The hyperfine ground state of a donor with 77 nuclei

A spin 1/2, S₁, has H = Σ A S₁·I (model values, MHz) with 1 × ³¹P (I = 1/2, A = 50), 4 × ²⁹Si (I = 1/2, A = 24), 6 × ²⁹Si (I = 1/2, A = 20), 6 × ²⁹Si (I = 1/2, A = 12), 12 × ²⁹Si (I = 1/2, A = 10), 24 × ²⁹Si (I = 1/2, A = 6) and 24 × ²⁹Si (I = 1/2, A = 3). Bound the lowest energy E₀.

Bounds are rounded outwards (lower ones down, upper ones up), term by term in the sums for δ and for the coupled state. Errors come from the printed bounds.

E₀ is at least the sum of the minima of H's parts, and for spins a ≤ b a dot product lies between −a(b+1) and ab. Nucleus by nucleus, E₀ ≥ −50×(1/2)×(1/2 + 1) − 4×24×(1/2)×(1/2 + 1) − 6×20×(1/2)×(1/2 + 1) − 6×12×(1/2)×(1/2 + 1) − 12×10×(1/2)×(1/2 + 1) − 24×6×(1/2)×(1/2 + 1) − 24×3×(1/2)×(1/2 + 1) = −505.5.

Call the groups' total spins S₂ to S₈. A star of bonds has no sign problem, so by Perron–Frobenius the ground state has each at its largest size, K = 1/2 for S₂, 4×1/2 = 2 for S₃, 6×1/2 = 3 for S₄, 6×1/2 = 3 for S₅, 12×1/2 = 6 for S₆, 24×1/2 = 12 for S₇ and 24×1/2 = 12 for S₈. Lieb–Mattis gives its total spin, S = |1/2 + 2 + 3 + 3 + 6 + 12 + 12 − 1/2| = 38. The collinear state gives E₀ ≤ −(1/2)×(50×1/2 + 24×2 + 20×3 + 12×3 + 10×6 + 6×12 + 3×12) = −168.5, and group by group E₀ ≥ −50×(1/2)×(1/2 + 1) − 24×(1/2)×(2 + 1) − 20×(1/2)×(3 + 1) − 12×(1/2)×(3 + 1) − 10×(1/2)×(6 + 1) − 6×(1/2)×(12 + 1) − 3×(1/2)×(12 + 1) = −231.

Slice the couplings into nested layers, each with one coupling to a sum of spins S(…):
  26 S₁·S₂ ≥ −26×(1/2)×(1/2 + 1) = −19.5
  4 S₁·S(2,3) ≥ −4×(1/2)×(5/2 + 1) = −7
  8 S₁·S(2,3,4) ≥ −8×(1/2)×(11/2 + 1) = −26
  2 S₁·S(2,3,4,5) ≥ −2×(1/2)×(17/2 + 1) = −9.5
  4 S₁·S(2…6) ≥ −4×(1/2)×(29/2 + 1) = −31
  3 S₁·S(2…7) ≥ −3×(1/2)×(53/2 + 1) = −41.25
  3 S₁·S(2…8) ≥ −3×(1/2)×(77/2 + 1) = −59.25
So E₀ ≥ −193.5.

For spin 1/2 and A > 0 the ground state has every group up and the central spin down, mixed with single flip-flops. Its energy is −ΣAK/2 − δ, where the secular equation reads δ = Σ A²K/(2ΣAK + 2δ − A). Here 2ΣAK = 674 and A²K = 50²×1/2 = 1250, 24²×2 = 1152, 20²×3 = 1200, 12²×3 = 432, 10²×6 = 600, 6²×12 = 432, 3²×12 = 108. The right side falls with δ, so upper and lower bounds alternate, starting from half the largest A:
  δ ≤ 25 gives δ ≥ 1250/674 + 1152/700 + 1200/704 + 432/712 + 600/714 + 432/718 + 108/721 ≥ 1.854 + 1.645 + 1.704 + 0.606 + 0.84 + 0.601 + 0.149 = 7.399
  δ ≥ 7.399 gives δ ≤ 1250/638.798 + 1152/664.798 + 1200/668.798 + 432/676.798 + 600/678.798 + 432/682.798 + 108/685.798 ≤ 1.957 + 1.733 + 1.795 + 0.639 + 0.884 + 0.633 + 0.158 = 7.799
  δ ≤ 7.799 gives δ ≥ 1250/639.598 + 1152/665.598 + 1200/669.598 + 432/677.598 + 600/679.598 + 432/683.598 + 108/686.598 ≥ 1.9543 + 1.7307 + 1.7921 + 0.6375 + 0.8828 + 0.6319 + 0.1572 = 7.7865
  δ ≥ 7.7865 gives δ ≤ 1250/639.573 + 1152/665.573 + 1200/669.573 + 432/677.573 + 600/679.573 + 432/683.573 + 108/686.573 ≤ 1.9545 + 1.7309 + 1.7922 + 0.6376 + 0.883 + 0.632 + 0.1574 = 7.7876
So E₀ ≥ −(674/4 + 7.7876) = −176.2876, and E₀ ≤ −176.2865.

From above, couple spins of sizes a and b to c (a ⊗ b → c), step by step. In a coupled state Sᵢ acts as gᵢS(X) (projection theorem), with g = 1 at first. Joining X to Y adds the energy G times the product S(X)·S(Y), where G = Σ A gᵢgⱼ over the bonds between them:
  Align S(2…7) to 53/2: g = 1/53 for spin 1/2, 4/53 for spin 2, 6/53 for spin 3, 12/53 for spin 6 and 24/53 for spin 12.
  S₁ with S(2…7), 1/2 ⊗ 53/2 → 26: product (702 − 0.75 − 728.75)/2 = −13.75, G = 50×(1/53) + 24×(4/53) + 20×(6/53) + 12×(6/53) + 10×(12/53) + 6×(24/53) = 602/53, energy < −156.179; g scales by (0.75 − 13.75)/702 = −1/54 and 55/54.
  S(1…7) with S₈, 26 ⊗ 12 → 38: product (1482 − 702 − 156)/2 = 312, G = 3×(−1/54) = −1/18, energy −52/3.
So E₀ ≤ −156.179 − 52/3 < −173.51, with S = 38.

Diagonalizing 8 states certifies −176.2872 ≤ E₀ ≤ −176.2871 MHz. Measured from the upper end, and relative to the 7.7871 that it gains below the collinear state, the errors are 4228% for nuclei, 703% for groups, 221% for layers, <0.01% for δ's lower bound on E₀ and 36% for the coupled state. At total Sᶻ = 38, ⟨Sᶻ⟩ ≈ −0.477 for S₁, 0.494 for S₂, 1.995 for S₃, 2.995 for S₄, 2.998 for S₅, 5.997 for S₆, 11.998 for S₇ and 12.000 for S₈.